Concavity in a coupling for the spin-1 XXZ model on a graph of six sites and eight bonds

The bonds ⟨ij⟩ are 1–2, 1–3, 2–3, 2–4, 3–5, 4–5, 4–6, 5–6. H = Σ J [Δ SᵢᶻSⱼᶻ − SᵢˣSⱼˣ − SᵢʸSⱼʸ], in the sector whose total Sᶻ is N below its maximum. Bound the lowest eigenvalue E(Δ) over the whole range given, and at its midpoint the ground-state mean O of dH/dΔ, which is Σ J SᵢᶻSⱼᶻ.
  (a) N = 2; J = 2; 1 ≤ Δ ≤ 5
  (b) N = 2; J = 2; 1 ≤ Δ ≤ 3
  (c) N = 2; J = 2; −3 ≤ Δ ≤ −1

Bounds are rounded outwards (lower ones down, upper ones up). Percentages come from the rounded numbers as printed.

(a) Label each site by its number m of steps down from Sᶻ = 1, and write each coefficient as ψ times the root of the product of the binomial coefficients C(2, m). No off-diagonal element is positive, so by Perron–Frobenius some ground state is nonnegative and has every symmetry. Up to the site permutations (2 3)(4 5) and (1 6)(2 4)(3 5), the amplitudes (with their weights) are ψ₁ on 200000 (2), ψ₂ on 110000 (16), ψ₃ on 100100 (16), ψ₄ on 100001 (4), ψ₅ on 020000 (4), ψ₆ on 011000 (8), ψ₇ on 010100 (8), ψ₈ on 010010 (8). The weight w counts the configurations that share an amplitude, times that product. H is symmetric for the squared norm Σ wψ², and ⟨H⟩ = Σ wψ(Hψ)/Σ wψ². On the amplitudes, H acts as
  (Hψ)₁ = 8Δψ₁ − 8ψ₂
  (Hψ)₂ = −ψ₁ + (−2 + 8Δ)ψ₂ − 2ψ₃ − ψ₅ − 2ψ₆
  (Hψ)₃ = −2ψ₂ + (−2 + 6Δ)ψ₃ − 2ψ₄ − 2ψ₇ − 2ψ₈
  (Hψ)₄ = −8ψ₃ + 8Δψ₄
  (Hψ)₅ = −4ψ₂ + 4Δψ₅ − 4ψ₆ − 4ψ₇
  (Hψ)₆ = −4ψ₂ − 2ψ₅ + 6Δψ₆ − 4ψ₈
  (Hψ)₇ = −4ψ₃ − 2ψ₅ + 6Δψ₇ − 4ψ₈
  (Hψ)₈ = −4ψ₃ − 4ψ₆ − 4ψ₇ + 4Δψ₈

For any positive ψ, the lowest level is a weighted average of the entry-by-entry ratios Hψ/ψ, as the overlap of ψ with that nonnegative ground state shows. So the least ratio is a lower bound (Barta). Barta's bound at the two ends:
  at Δ = 1, ψ = (13, 20, 34, 22, 49, 39, 44, 56) gives Hψ = (−56, −88, −148, −96, −216, −168, −194, −244) and E ≥ −97/22 ≥ −4.41
  at Δ = 5, ψ = (2, 5, 12, 4, 39, 19, 21, 45) gives Hψ = (40, 87, 186, 64, 600, 292, 324, 692) and E ≥ 292/19 ≥ 15.36
A minimum of linear functions is concave, so in between E lies above the chord through these bounds: E ≥ −9.3525 + 4.9425Δ.

The trial state (1, 2, 5, 2, 11, 7, 8, 13) gives
  E ≤ [−32 − 1280 − 4800 − 320 − 2992 − 4592 − 6016 − 8320 + (16 + 512 + 2400 + 128 + 1936 + 2352 + 3072 + 5408)Δ]/(2 + 64 + 400 + 16 + 484 + 392 + 512 + 1352) = (−28352 + 15824Δ)/3222,
so 5.475 ≤ E(3) ≤ 5.94. The midpoint's ground state is a trial state at both ends, so E(midpoint ± s) ≤ E(midpoint) ± sO. Thus (15.36 − 5.94)/2 ≤ O ≤ (5.94 + 4.41)/2, or 4.710 ≤ O ≤ 5.175. Numerically (uncertified) E(3) ≈ 5.927 and O ≈ 4.916, so the range is 9.5% of |O|.

(b) Now
  (Hψ)₁ = 8Δψ₁ − 8ψ₂
  (Hψ)₂ = −ψ₁ + (−2 + 8Δ)ψ₂ − 2ψ₃ − ψ₅ − 2ψ₆
  (Hψ)₃ = −2ψ₂ + (−2 + 6Δ)ψ₃ − 2ψ₄ − 2ψ₇ − 2ψ₈
  (Hψ)₄ = −8ψ₃ + 8Δψ₄
  (Hψ)₅ = −4ψ₂ + 4Δψ₅ − 4ψ₆ − 4ψ₇
  (Hψ)₆ = −4ψ₂ − 2ψ₅ + 6Δψ₆ − 4ψ₈
  (Hψ)₇ = −4ψ₃ − 2ψ₅ + 6Δψ₇ − 4ψ₈
  (Hψ)₈ = −4ψ₃ − 4ψ₆ − 4ψ₇ + 4Δψ₈

Barta's bound at the two ends:
  at Δ = 1, ψ = (13, 20, 34, 22, 49, 39, 44, 56) gives Hψ = (−56, −88, −148, −96, −216, −168, −194, −244) and E ≥ −97/22 ≥ −4.41
  at Δ = 3, ψ = (3, 5, 11, 5, 25, 15, 17, 28) gives Hψ = (32, 30, 66, 32, 152, 88, 100, 164) and E ≥ 41/7 ≥ 5.85
The chord gives E ≥ −9.54 + 5.13Δ.

The trial state (2, 3, 6, 3, 11, 8, 9, 13) gives
  E ≤ [−96 − 2256 − 6528 − 576 − 3520 − 5504 − 7056 − 9568 + (64 + 1152 + 3456 + 288 + 1936 + 3072 + 3888 + 5408)Δ]/(8 + 144 + 576 + 36 + 484 + 512 + 648 + 1352) = (−35104 + 19264Δ)/3760,
so 0.720 ≤ E(2) ≤ 0.92. The ends then give (5.85 − 0.92) ≤ O ≤ (0.92 + 4.41), or 4.930 ≤ O ≤ 5.330. Numerically E(2) ≈ 0.905 and O ≈ 5.137, so the range is 7.8% of |O|.

(c) Now
  (Hψ)₁ = 8Δψ₁ − 8ψ₂
  (Hψ)₂ = −ψ₁ + (−2 + 8Δ)ψ₂ − 2ψ₃ − ψ₅ − 2ψ₆
  (Hψ)₃ = −2ψ₂ + (−2 + 6Δ)ψ₃ − 2ψ₄ − 2ψ₇ − 2ψ₈
  (Hψ)₄ = −8ψ₃ + 8Δψ₄
  (Hψ)₅ = −4ψ₂ + 4Δψ₅ − 4ψ₆ − 4ψ₇
  (Hψ)₆ = −4ψ₂ − 2ψ₅ + 6Δψ₆ − 4ψ₈
  (Hψ)₇ = −4ψ₃ − 2ψ₅ + 6Δψ₇ − 4ψ₈
  (Hψ)₈ = −4ψ₃ − 4ψ₆ − 4ψ₇ + 4Δψ₈

Barta's bound at the two ends:
  at Δ = −3, ψ = (58, 42, 20, 28, 18, 22, 15, 13) gives Hψ = (−1728, −1252, −596, −832, −532, −652, −438, −384) and E ≥ −626/21 ≥ −29.81
  at Δ = −1, ψ = (1, 1, 1, 1, 1, 1, 1, 1) gives Hψ = (−16, −16, −16, −16, −16, −16, −16, −16) and E ≥ −16
The chord gives E ≥ −9.095 + 6.905Δ.

The trial state (14, 12, 8, 10, 7, 8, 7, 6) gives
  E ≤ [−2688 − 14784 − 11008 − 2560 − 3024 − 5504 − 3920 − 4416 + (3136 + 18432 + 6144 + 3200 + 784 + 3072 + 2352 + 1152)Δ]/(392 + 2304 + 1024 + 400 + 196 + 512 + 392 + 288) = (−47904 + 38272Δ)/5508,
so −22.905 ≤ E(−2) ≤ −22.59. The ends then give (−16 + 22.59) ≤ O ≤ (−22.59 + 29.81), or 6.590 ≤ O ≤ 7.220. Numerically E(−2) ≈ −22.601 and O ≈ 6.899, so the range is 9.1% of |O|.